Thermal magnetization of the spin-½ Ising antiferromagnet in a tilted field on the branched chain at T = 3

The infinite branched chain has sites A, B and C in each cell (x). The bonds are A–B, A–C, A–C(−1) and their translates, where a bare letter means cell 0. Each site has Pauli matrices X, Y, Z, and H is the sum of ZᵢZⱼ over bonds and −Xᵢ − 2 Zᵢ over sites. Bound ⟨Z₁⟩, where spin 1 is on A, in any equilibrium state at temperature T = 3 that has all of H's symmetries.

Bounds are rounded outwards (lower ones down, upper ones up), unless marked "about". Gaps come from the printed numbers.

In equilibrium no local operator a can lower the free energy, which gives the energy–entropy balance ⟨a†[H,a]⟩/T ≥ ⟨a†a⟩ ln(⟨a†a⟩/⟨aa†⟩). The right side is convex, and so at least its tangent (1 + t)⟨a†a⟩ − c⟨aa†⟩ whenever c ≥ eᵗ.

Number the nearby sites 2 = B, 3 = C, 4 = C(−1). Then [H, X₁] = 2iY₁Z₂ + 2iY₁Z₃ + 2iY₁Z₄ − 4iY₁ and [H, Z₁] = 2iY₁, and so on. Symmetry, with complex conjugation, reduces the averages needed below to m₁ = ⟨Z₁⟩, m₂ = ⟨Z₂⟩, m₃ = ⟨X₁⟩, m₄ = ⟨Z₁Z₂⟩, m₅ = ⟨Z₁Z₃⟩, m₆ = ⟨Z₃⟩, m₇ = ⟨X₁Z₂⟩, m₈ = ⟨X₁Z₃⟩, m₉ = ⟨X₂⟩, m₁₀ = ⟨Z₁X₂⟩, m₁₁ = ⟨Z₁Z₂Z₃⟩ and m₁₂ = ⟨Z₂Z₃⟩. Each inequality is scaled to whole numbers.

For a lower bound:
a = X₁ + iY₁ has ⟨a†a⟩ = 2 − 2m₁, ⟨aa†⟩ = 2 + 2m₁ and ⟨a†[H,a]⟩ = −8 + 8m₁ + 4m₂ + 2m₃ − 4m₄ − 8m₅ + 8m₆, and with t = 1, c = 11/4 gives −7 + 73m₁ + 8m₂ + 4m₃ − 8m₄ − 16m₅ + 16m₆ ≥ 0.
a = X₁ + iY₁ + Z₁ has ⟨a†a⟩ = 3 − 2m₁ + 2m₃, ⟨aa†⟩ = 3 + 2m₁ − 2m₃ and ⟨a†[H,a]⟩ = −4 + 6m₁ + 4m₂ − 4m₄ − 8m₅ + 8m₆ + 2m₇ + 4m₈, and with t = 1, c = 11/4 gives 11 + 138m₁ + 16m₂ − 114m₃ − 16m₄ − 32m₅ + 32m₆ + 8m₇ + 16m₈ ≥ 0.
The positive operator (1 − Z₂)(1 − Z₁) gives 1 − m₁ − m₂ + m₄ ≥ 0.
The positive operator (1 − Z₃)(1 − Z₁) gives 1 − m₁ + m₅ − m₆ ≥ 0.
Added with weights 26, 1, 223, 446, these make 498 + 1367m₁ + m₂ − 10m₃ − m₄ − 2m₅ + 2m₆ + 8m₇ + 16m₈ ≥ 0. As no m exceeds 1 in size, m₁ ≥ −538/1367, about −0.394.

For an upper bound:
a = X₁X₂ + iX₁Y₂ − iY₁X₂ + Y₁Y₂ has ⟨a†a⟩ = 4 + 4m₁ − 4m₂ − 4m₄, ⟨aa†⟩ = 4 − 4m₁ + 4m₂ − 4m₄ and ⟨a†[H,a]⟩ = 4m₃ − 16m₅ − 16m₆ − 4m₇ + 4m₉ + 4m₁₀ + 16m₁₁ + 16m₁₂, and with t = 3/2, c = 9/2 gives 6 − 21m₁ + 21m₂ + m₃ − 6m₄ − 4m₅ − 4m₆ − m₇ + m₉ + m₁₀ + 4m₁₁ + 4m₁₂ ≥ 0.
a = X₂ − iY₂ − Z₁X₂ + iZ₁Y₂ has ⟨a†a⟩ = 4 − 4m₁ + 4m₂ − 4m₄, ⟨aa†⟩ = 4 − 4m₁ − 4m₂ + 4m₄ and ⟨a†[H,a]⟩ = 24 − 24m₁ + 24m₂ + 4m₃ − 24m₄ + 4m₇ + 4m₉ − 4m₁₀, and with t = 2, c = 15/2 gives 39 − 39m₁ − 51m₂ + 2m₃ + 51m₄ + 2m₇ + 2m₉ − 2m₁₀ ≥ 0.
a = X₁ + X₁Z₂ − iY₁ − iY₁Z₂ has ⟨a†a⟩ = 4 + 4m₁ + 4m₂ + 4m₄, ⟨aa†⟩ = 4 − 4m₁ + 4m₂ − 4m₄ and ⟨a†[H,a]⟩ = 8 + 8m₁ + 8m₂ + 4m₃ + 8m₄ − 16m₅ − 16m₆ + 4m₇ + 4m₉ + 4m₁₀ − 16m₁₁ − 16m₁₂, and with t = 2, c = 15/2 gives 31 − 59m₁ + 31m₂ + 2m₃ − 59m₄ − 8m₅ − 8m₆ + 2m₇ + 2m₉ + 2m₁₀ − 8m₁₁ − 8m₁₂ ≥ 0.
Added with weights 10, 7, 5, these make 488 − 778m₁ + 8m₂ + 34m₃ + 2m₄ − 80m₅ − 80m₆ + 14m₇ + 34m₉ + 6m₁₀ ≥ 0. As no m exceeds 1 in size, m₁ ≤ 373/389, about 0.959.

Imposing this for every a on k connected sites, at 12 equally spaced t up to ±2.2, with stationarity and positive density matrices on k + 1 sites, is a semidefinite program. Gaps are relative to a 14-site cluster's uncertified 0.15.
k | shapes of k sites | unknown averages | m₁ ≥ | m₁ ≤ | gap | time
1 | 3 | 16 | −0.329 | 0.632 | 641% | 0.2 s
2 | 2 | 63 | −0.046 | 0.379 | 283% | 0.4 s
3 | 3 | 249 | 0.051 | 0.257 | 137% | 8 s

At k = 3, the range is [−0.980, 0.904] without the balance inequalities, [−0.578, 0.342] with only the negative t, [0.023, 0.309] with only the positive t, and [0.042, 0.269] with four t up to ±1.8. Leaving out stationarity gives [0.016, 0.307]. At other temperatures, with the t spaced to suit, it is [0.118, 0.135] at T = 12, [0.151, 0.214] at T = 6, [−0.274, 0.099] at T = 3/2 and [−0.530, −0.267] at T = 3/4.